Electrons at fillings 1/6, 1/3 and 3/7 of graphene's N = 1 Landau level, with softened Coulomb repulsion

Spin-polarized electrons on the infinite plane are confined to graphene's N = 1 Landau level, with ν particles per flux quantum. Lengths are in magnetic lengths ℓ, and energies in e²/ℓ. The Coulomb law is softened over a length 0.6. The pair potential is v(r) = 1/√(r² + 0.36), with transform v̂(k) = 2π exp(−0.6k)/k. The level's form factor is F = 1 − (1/4)x, with x = k². We bound ε, the least interaction energy per particle less the uniform mean field, in this projected model.

Bounds are rounded outwards: lower ones and their terms down, and upper ones (the trial states' energies) up. Gaps and percentages come from the printed numbers.

The guiding centres Rⱼ have a structure factor s = ⟨|Σⱼ exp(ik·Rⱼ)|²⟩/N ≥ 0, averaged over angles and without the mean density's peak. Write x = k² and [f] = ∫s f exp(−x/2) dx. A particle has on average aₘ = 2ν − 2(−1)ᵐ + [Lₘ] ≥ 0 partners of relative angular momentum m, with Laguerre's Lₘ(x). The statistics make aₘ = 0 for even m. With U = (1 − (1/4)x)² v̂/(4π), ε = ε₀ + [U]/2, where ε₀ = −½∫U exp(−x/2) dx = −0.31724, rounded down. Since s ≥ 0, any W ≤ U has [W] ≤ [U]. A certificate is a W whose moment the constraints bound from below. Interval arithmetic proves each inequality for all x > 0.

Those are the pair constraints. For three-fermion operators O, ⟨O†O + OO†⟩ ≥ 0 gives matrix conditions on the same unknowns. T2 is for a pair with odd m and a hole with angular momentum j about it, up to some m + j. Its diagonal is aₘ/4 + [ψ] ≥ 1, where ψ = 2(i!/(i + l)!) xˡ Lᵢ⁽ˡ⁾(x)² exp(−x/2), i = min(m, j) and l = |m − j|. T1 is for three particles, up to some total angular momentum, and starts with 3a₁ + a₃ ≥ 16 − 16/(3ν).

ν = 1/6.
W = 0.2L₀ + 0.11L₁ + 0.056L₂ + 0.026L₃ + 0.01L₄ + 0.003L₅ = 0.405 − 0.355x + 0.224x²/2 − 0.096x³/6 + 0.025x⁴/24 − 0.003x⁵/120 ≤ U

x | 0.5 | 1 | 1.4 | 2 | 5.3 | 7 | 13.3
U | 0.3542 | 0.1544 | 0.0878 | 0.0378 | 0.0058 | 0.0217 | 0.0831
W | 0.2536 | 0.1470 | 0.0875 | 0.0309 | 0.0049 | 0.0009 | 0.0429

So [W] = 0.254 − 0.81ν + 0.11a₁ + 0.026a₃ + 0.003a₅, and ε ≥ −0.31724 + 0.05950 = −0.25774.

ν = 1/3. Use T2 for m = 1 and j = 2, with ψ = x(2 − x)² exp(−x/2). The optimum with pair constraints alone violates it, with a₁/4 + [ψ] = 0.851.
W = 0.0997L₀ + 0.0492L₁ + 0.0133L₂ + 0.0017L₃ + 0.0132ψ = 0.1639 − 0.0809x + 0.0184x²/2 − 0.0017x³/6 + 0.0132ψ ≤ U

x | 0.5 | 1 | 2.4 | 4 | 6.1 | 13.2
U | 0.3542 | 0.1544 | 0.0204 | 0 | 0.0127 | 0.0823
W | 0.1373 | 0.0999 | 0.0203 | −0.0021 | 0.0125 | 0.0771

So [W] = 0.1374 − 0.3278ν + 0.0459a₁ + 0.0017a₃ + 0.0132(a₁/4 + [ψ] − 1), and ε ≥ −0.31724 + 0.01406 = −0.30318.

ν = 3/7.
W = 0.0918L₀ + 0.0413L₁ + 0.0172L₂ + 0.0057L₃ = 0.156 − 0.0928x + 0.0343x²/2 − 0.0057x³/6 ≤ U

x | 0.5 | 1 | 2 | 2.9 | 4 | 6.4 | 10 | 15
U | 0.3542 | 0.1544 | 0.0378 | 0.0080 | 0 | 0.0156 | 0.0534 | 0.0956
W | 0.1138 | 0.0794 | 0.0314 | 0.0079 | −0.0016 | 0.0155 | −0.0070 | −0.5835

So [W] ≥ 0.01055 + 0.0242a₁ + 0.0057(3a₁ + a₃ − 32/9), and ε ≥ −0.31724 + 0.00527 = −0.31197.

Upper bounds come from Hartree–Fock states. Uniform occupation gives νε₀, and each density wave adds its direct energy less its exchange.

State | ν = 1/6 | ν = 1/3 | ν = 3/7
uniform occupation | −0.0528 | −0.1057 | −0.1359
stripes | −0.2056 (period 5.6) | −0.2497 (period 4.6) | −0.2632 (period 4.4)
triangular Wigner crystal | −0.2415 | −0.2726 | −0.2765
triangular crystal of 2-particle bubbles | −0.1648 | −0.2486 | −0.2676
triangular crystal of 3-particle bubbles | – | −0.2141 | −0.2492

Optimized lower bounds follow, first from the pair constraints up to a given m, and last with one group of them left out.

Constraints | ν = 1/6 | ν = 1/3 | ν = 3/7 | Time
s ≥ 0 alone | −0.3173 | −0.3173 | −0.3173 | –
m ≤ 1 | −0.3003 | −0.3130 | −0.3165 | 0.04 s
m ≤ 3 | −0.2682 | −0.3051 | −0.3154 | 0.05 s
m ≤ 5 | −0.2572 | −0.3051 | −0.3137 | 0.06 s
m ≤ 7 | −0.2540 | −0.3051 | −0.3136 | 0.06 s
m ≤ 11 | −0.2534 | −0.3041 | −0.3131 | 0.08 s
m ≤ 15 | −0.2533 | −0.3037 | −0.3131 | 0.1 s
m ≤ 19 | −0.2532 | −0.3037 | −0.3131 | 0.1 s
pairs and T1 to 15 | −0.2532 | −0.3037 | −0.3104 | 0.3 s
pairs and T2 to 4 | −0.2532 | −0.3025 | −0.3128 | 0.2 s
pairs and T2 to 10 | −0.2531 | −0.2972 | −0.3033 | 0.3 s
pairs and T1 to 15 and T2 to 16 | −0.2528 | −0.2954 | −0.3024 | 1.5 s
m ≤ 19 without the statistics' zeros | −0.2533 | −0.3047 | −0.3146 | –
m ≤ 19 without aₘ ≥ 0 | −0.3155 | −0.3158 | −0.3160 | –

With gaps relative to the best trial state's gain over uniform occupation:
At ν = 1/6, −0.2528 ≤ ε ≤ −0.2415 (6.0%); T1 and T2 close 3.4% of the gap that pairs leave.
At ν = 1/3, −0.2954 ≤ ε ≤ −0.2726 (14%); T1 and T2 close 27% of the gap that pairs leave.
At ν = 3/7, −0.3024 ≤ ε ≤ −0.2765 (18%); T1 and T2 close 29% of the gap that pairs leave.

The first amplitudes at the relaxations' optima are uncertified, and 0 means under 0.0005.

m | 1 | 3 | 5 | 7
pseudopotential Vₘ | 0.421 | 0.284 | 0.222 | 0.188
ν = 1/6: aₘ with pair constraints | 0 | 0 | 0 | 0
with T1 and T2 | 0 | 0 | 0 | 0
in the best trial state | 0.002 | 0.05 | 0.29 | 0.81
ν = 1/3: aₘ with pair constraints | 0 | 0.38 | 4.95 | 0.90
with T1 and T2 | 0 | 1.50 | 2.28 | 1.21
in the best trial state | 0.28 | 1.40 | 2.08 | 1.52
ν = 3/7: aₘ with pair constraints | 0 | 2.89 | 3.65 | 0
with T1 and T2 | 0.28 | 2.83 | 2.10 | 1.15
in the best trial state | 0.74 | 2.21 | 2.08 | 1.27